H in a cavity of radius 1 and in an electric field of 2.5: a lower bound from the local energy, built term by term

An electron moves at distance r from a nucleus of charge 1 fixed at the origin. An electric field of 2.5 is parallel to z. A hard wall confines it to r ≤ 1. E is the ground-state energy. In atomic units
  H = −∇²/2 + V, with V = 5z/2 − 1/r.
A large variational calculation gives E ≈ 2.28440 (computed). The task is to prove a lower bound without a basis set.

The configurations are |z| ≤ r with r ≤ 1. The lowest state is unique and has no nodes, so it is a function of r and z. With Δ = ∇²,
  |∇r|² = 1, |∇z|² = 1, ∇r·∇z = z/r, Δr = 2/r, Δz = 0.

The local energy of φ = exp(−S) is
  W = Hφ/φ = V + ΔS/2 − |∇S|²/2.
For any state ψ of this form, integration by parts gives ⟨ψ|H − W|ψ⟩ = ∫|∇ψ − ψ∇φ/φ|²/2 ≥ 0, so E ≥ inf W (Barta's inequality). Here S must be finite inside the region. It may have cusps, but no kink across a surface, which would add a delta function to W. W is concave in the coefficients of S, so optimizing them is a convex problem with one constraint for each configuration, and only a few constraints are active. Adding a multiple of f to S changes W at the rate Δf/2 − ∇S·∇f. It can raise the best bound by at most its coefficient times the sum of these rates, weighted by the active constraints' Lagrange multipliers. Limits are for ε → 0⁺. Where W diverges, the constraint is that its leading coefficient is not negative, and the rates are those of that coefficient. The rates use the printed coefficients. Multipliers and optimized values are only computed. The multipliers add up to 1, apart from those where W diverges, and negligible ones are left out. “Proved” means that W ≥ the bound, with its denominators cleared, was verified rigorously for all configurations by Bernstein subdivision. Proved bounds are rounded down, and the gaps and their percentages come from the bounds and E as printed.

Start with S = αr + βz + γ ln(1 − r), for which
  W = (α − 1)/r − β²/2 + 5z/2 − γ/(r(1 − r)) − γ/(2(1 − r)²) − (α − γ/(1 − r))²/2 − βz(α − γ/(1 − r))/r.
With γ = −1, β = 0.5 and α = 0.5, E ≥ 1.73 is proved, which leaves a gap of 0.55 to the computed E.
At the optimum, the active constraints are:
  (1) r = 0.5, z = −0.5 (along −z): multiplier 0.58
  (2) r = 0.4, z = 0.4 (along +z): multiplier 0.42
  (3) r = 1 − ε, z = 1 − ε (at the wall, along +z): ε²W → −γ²/2 − γ/2, multiplier 3.5
Constraint (1) lies on z = −r, where
  W = (α − 1)/r − 5r/2 − γ/(r(1 − r)) − γ/(2(1 − r)²) − (α − β − γ/(1 − r))²/2.

Each new term comes from a scan of simple ones, with constants sized from the variational wave function. Every candidate in turn is added, with all the coefficients roughly optimized, and one is picked by how much of the gap it closes, with a penalty for a long Δf. The other candidates shown are sampled afterwards, favouring those that gain, but leaving out any that beat it or nearly tie. Pairs of the candidates shown are tried too, though some may be skipped. A pair is kept only if it looks clearly better than those tried that include the term picked and have no tiny coefficient. The search also tries dropping a term that it added earlier, or changing any constant in it. These tries are reported only when they are adopted.

Round 1. About 50 candidates are tried for a term δf, including these:
  f = r²/(2 + r), Δf = 6/(2 + r) − 6r/(2 + r)² + 2r²/(2 + r)³.
  f = z³/r², Δf = 6z/r² − 10z³/r⁴.
  f = 1/(0.5 + r + z), Δf = −2/(r(0.5 + r + z)²) + 4/(0.5 + r + z)³ + 4z/(r(0.5 + r + z)³).
  f = 1/(0.5 + r − z), Δf = −2/(r(0.5 + r − z)²) + 4/(0.5 + r − z)³ − 4z/(r(0.5 + r − z)³).
With all the coefficients optimized again:
  f | rates at (1), (2), (3) | weighted sum | best δ | bound
  r²/(2 + r) | 0.26, 0.24, 0 | 0.25 | 1.2 | 2.02
  z³/r² | 6, −7.7, 0 | 0.25 | no gain (meaning under about 1% of what is left to gain)
  1/(0.5 + r + z) | −8, 3.5, 0 | −3.2 | no gain
  1/(0.5 + r − z) | 2.1, −10, 0 | −3.0 | −0.0030 | 1.76
Keep r²/(2 + r), so that S = αr + βz + γ ln(1 − r) + δr²/(2 + r).
With δ = 1.2, γ = −0.97, β = 0.516 and α = 0.03, E ≥ 2.01 is proved, which leaves a gap of 0.27.
At the optimum, the active constraints are:
  (1) r = 0.51, z = −0.51 (along −z): multiplier 0.67
  (2) r = 0.25, z = 0.25 (along +z): multiplier 0.23
  (3) r = 0.86, z = 0.86 (along +z): multiplier 0.1
  (4) r = ε, z = 0 (at the origin, at 90° to +z): εW → α − γ − 1, multiplier 0.26
Constraint (2) lies on z = r, where
  W = (α − 1)/r + 5r/2 − γ/(r(1 − r)) − γ/(2(1 − r)²) + 3δ/(2 + r) − 3δr/(2 + r)² + δr²/(2 + r)³ − (α + β − γ/(1 − r) + 2δr/(2 + r) − δr²/(2 + r)²)²/2.

Round 2. About 45 candidates are tried for a term ηf, including these:
  f = z/(1 + r²), Δf = 8r²z/(1 + r²)³ − 10z/(1 + r²)².
  f = 1/(0.2 + r − z), Δf = −2/(r(0.2 + r − z)²) + 4/(0.2 + r − z)³ − 4z/(r(0.2 + r − z)³).
  f = z³/(2 + r)³, Δf = 6z/(2 + r)³ − 24z³/(r(2 + r)⁴) + 12z³/(2 + r)⁵.
  f = z²/(1 + r²), Δf = 2/(1 + r²) − 14z²/(1 + r²)² + 8r²z²/(1 + r²)³.
  f = r³z, Δf = 18rz.
With all the coefficients optimized again:
  f | rates at (1), (2), (3), (4) | weighted sum | best η | bound
  z/(1 + r²) | 2.2, −2.8, −1.6, 0 | 0.67 | 0.10 | 2.058
  1/(0.2 + r − z) | 3.5, −100, −29, −25 | −30 | −0.0044 | 2.057
  z³/(2 + r)³ | 0.050, 0.0076, −0.54, 0 | −0.019 | −0.58 | 2.031
  z²/(1 + r²) | −1.5, −0.36, −5.3, 0 | −1.6 | −0.014 | 2.036
  r³z | −1.3, 0.43, −14, 0 | −2.2 | −0.18 | 2.127
Keep r³z, so that S = αr + βz + γ ln(1 − r) + δr²/(2 + r) + ηr³z.
With η = −0.18, δ = 1.2, γ = −1, β = 0.435 and α = 0, E ≥ 2.124 is proved, which leaves a gap of 0.16.
At the optimum, the active constraints are:
  (1) r = 0.41, z = 0.41 (along +z): multiplier 0.43
  (2) r = 0.575, z = −0.344 (at 127° to +z): multiplier 0.38
  (3) r = 0.625, z = −0.625 (along −z): multiplier 0.19
  (4) r = 1 − ε, z = ε − 1 (at the wall, along −z): ε²W → −γ²/2 − γ/2, multiplier 2.9
  (5) r = ε, z = 0 (at the origin, at 90° to +z): εW → α − γ − 1, multiplier 0.63

Round 3. Try other constants in the term r²/(2 + r), written as r²/(k + r):
  k = 0.3: 1.924
  k = 1: 2.058
  k = 5: 2.177
  k = 10: 2.182
Keep k = 10, so that S = αr + βz + γ ln(1 − r) + δr²/(10 + r) + ηr³z.
With η = −0.13, δ = 5, γ = −1, β = 0.46 and α = 0.02, E ≥ 2.18 is proved, which leaves a gap of 0.10.
At the optimum, the active constraints are:
  (1) r = 0.647, z = −0.287 (at 116° to +z): multiplier 0.64
  (2) r = 0.2, z = 0.2 (along +z): multiplier 0.36
  (3) r = 1 − ε, z = ε − 1 (at the wall, along −z): ε²W → −γ²/2 − γ/2, multiplier 2.2

Round 4. About 45 candidates are tried for a term ζf, including these:
  f = z³/(0.2 + r)³, Δf = 6z/(0.2 + r)³ − 24z³/(r(0.2 + r)⁴) + 12z³/(0.2 + r)⁵.
  f = z/(0.5 + r)², Δf = 6z/(0.5 + r)⁴ − 8z/(r(0.5 + r)³).
  f = r² − z², Δf = 4.
  f = 1/(0.5 + r − z).
  f = z², Δf = 2.
  f = z/(0.5 + r), Δf = 2z/(0.5 + r)³ − 4z/(r(0.5 + r)²).
  f = rz, Δf = 4z/r.
With all the coefficients optimized again:
  f | rates at (1), (2), (3) | weighted sum | best ζ | bound
  z³/(0.2 + r)³ | −0.89, −6.5, 0 | −2.9 | −0.0046 | 2.191
  z/(0.5 + r)² | 0.28, −11, 0 | −3.8 | −0.018 | 2.225
  r² − z² | −1.6, 2, 0 | −0.30 | −0.0076 | 2.185
  1/(0.5 + r − z) | 2.4, −20, 0 | −5.7 | −0.017 | 2.231
  z² | 0.36, 0.23, 0 | 0.31 | 0.0075 | 2.185
  z/(0.5 + r) | 0.74, −5.5, 0 | −1.5 | −0.069 | 2.225
  rz | 0.79, 1.2, 0 | 0.94 | 0.086 | 2.222
Keep 1/(0.5 + r − z), so that S = αr + βz + γ ln(1 − r) + δr²/(10 + r) + ηr³z + ζ/(0.5 + r − z).
With ζ = −0.017, η = −0.14, δ = 5.4, γ = −1, β = 0.46 and α = −0.058, E ≥ 2.229 is proved, which leaves a gap of 0.055.
At the optimum, the active constraints are:
  (1) r = 0.58, z = −0.09 (at 99° to +z): multiplier 0.831
  (2) r = 0.13, z = 0.03 (at 77° to +z): multiplier 0.16
  (3) r = 0.88, z = −0.88 (along −z): multiplier 0.009
  (4) r = 1 − ε, z = ε − 1 (at the wall, along −z): ε²W → −γ²/2 − γ/2, multiplier 2.2

Round 5. Try other constants in the term r²/(10 + r), written as r²/(k + r):
  k = 2: 2.138
  k = 5: 2.208
  k = 30: 2.240
  k = 50: 2.241
Keep k = 50, so that S = αr + βz + γ ln(1 − r) + δr²/(50 + r) + ηr³z + ζ/(0.5 + r − z).
With ζ = −0.017, η = −0.13, δ = 25, γ = −1, β = 0.465 and α = −0.042, E ≥ 2.239 is proved, which leaves a gap of 0.045.
At the optimum, the active constraints are:
  (1) r = 0.64, z = −0.16 (at 104° to +z): multiplier 0.636
  (2) r = 0.21, z = 0.06 (at 73° to +z): multiplier 0.36
  (3) r = 0.88, z = −0.88 (along −z): multiplier 0.004
  (4) r = 1 − ε, z = ε − 1 (at the wall, along −z): ε²W → −γ²/2 − γ/2, multiplier 2

Round 6. About 40 candidates are tried for a term κf, including these:
  f = rz.
  f = z²/(0.1 + r²), Δf = 2/(0.1 + r²) − 14z²/(0.1 + r²)² + 8r²z²/(0.1 + r²)³.
  f = ln(0.5 + r − z), Δf = 4/(r(1 + 2r − 2z)²).
  f = z².
With all the coefficients optimized again:
  f | rates at (1), (2), (3), (4) | weighted sum | best κ | bound
  rz | 0.30, 0.30, 14, 0 | 0.35 | 0.058 | 2.253
  z²/(0.1 + r²) | 1.7, 5.4, −4.4, 0 | 3.0 | 0.0070 | 2.259
  ln(0.5 + r − z) | −2.40, 4.48, −7.89, 0 | 0.055 | 0.023 | 2.242
  z² | 0.86, 0.90, −15, 0 | 0.81 | 0.011 | 2.248
Keep z²/(0.1 + r²), so that S = αr + βz + γ ln(1 − r) + δr²/(50 + r) + ηr³z + ζ/(0.5 + r − z) + κz²/(0.1 + r²).
With κ = 0.007, ζ = −0.022, η = −0.13, δ = 25.7, γ = −1, β = 0.473 and α = −0.063, E ≥ 2.257 is proved, which leaves a gap of 0.027.
At the optimum, the active constraints are:
  (1) r = 0.66, z = 0.1 (at 81° to +z): multiplier 0.43
  (2) r = 0.2, z = 0.07 (at 70° to +z): multiplier 0.29
  (3) r = 0.46, z = −0.46 (along −z): multiplier 0.25
  (4) r = 0.85, z = −0.85 (along −z): multiplier 0.03
  (5) r = 1 − ε, z = ε − 1 (at the wall, along −z): ε²W → −γ²/2 − γ/2, multiplier 1.5

Round 7. About 40 candidates are tried for a term νf, including these:
  f = z²/(0.5 + r)², Δf = 2/(0.5 + r)² − 12z²/(r(0.5 + r)³) + 6z²/(0.5 + r)⁴.
  f = z/(0.1 + r²), Δf = 8r²z/(0.1 + r²)³ − 10z/(0.1 + r²)².
  f = z²/(0.2 + r)², Δf = 2/(0.2 + r)² − 12z²/(r(0.2 + r)³) + 6z²/(0.2 + r)⁴.
  f = z².
  f = 1/(0.2 + r − z).
  f = z³/(0.2 + r)³.
With all the coefficients optimized again:
  f | rates at (1), (2), (3), (4), (5) | weighted sum | best ν | bound
  z²/(0.5 + r)² | 0.606, 1.45, −2.25, −3.40, 0 | 0.017 | no gain
  z/(0.1 + r²) | −0.73, −18, 8.7, −4.9, 0 | −3.5 | −0.0020 | 2.2629
  z²/(0.2 + r)² | 1.1, 4.0, −5.2, −3.9, 0 | 0.22 | 0.0034 | 2.2594
  z² | 0.809, 0.870, −0.712, −11.4, 0 | 0.080 | no gain
  1/(0.2 + r − z) | 5.8, −3.6, 4.1, 4.3, 0 | 2.6 | 0.0013 | 2.2614
  z³/(0.2 + r)³ | 0.43, 2.5, 5.2, 4.7, 0 | 2.4 | 0.0050 | 2.2659
Keep z³/(0.2 + r)³, so that S = αr + βz + γ ln(1 − r) + δr²/(50 + r) + ηr³z + ζ/(0.5 + r − z) + κz²/(0.1 + r²) + νz³/(0.2 + r)³.
With ν = 0.005, κ = 0.009, ζ = −0.023, η = −0.132, δ = 25.6, γ = −1, β = 0.4735 and α = −0.0645, E ≥ 2.2655 is proved, which leaves a gap of 0.019.

So far, S = −0.0645r + 0.4735z − ln(1 − r) + 25.6r²/(50 + r) − 0.132r³z − 0.023/(0.5 + r − z) + 0.009z²/(0.1 + r²) + 0.005z³/(0.2 + r)³
gives E ≥ 2.2655. The gap is 3.4% of the first one. Optimized, all the terms give 2.2659, and leaving out one that was added earlier would give:
  without r²/(50 + r): 1.86
  without r³z: 2.07
  without 1/(0.5 + r − z): 2.206
  without z²/(0.1 + r²): 2.243

The search went further. Those steps are left out, as each gained little or was not proved, but they did lead to a better bound. The best one proved is E ≥ 2.2667, which leaves a gap of 0.018, and comes from
  S = −0.0575r + 0.4756z − ln(1 − r) + 25.45r²/(50 + r) − 0.134r³z − 0.0187/(0.5 + r − z) + 0.008z²/(0.1 + r²) + 0.005z³/(0.2 + r)³ − 0.003z/(0.3 + r²).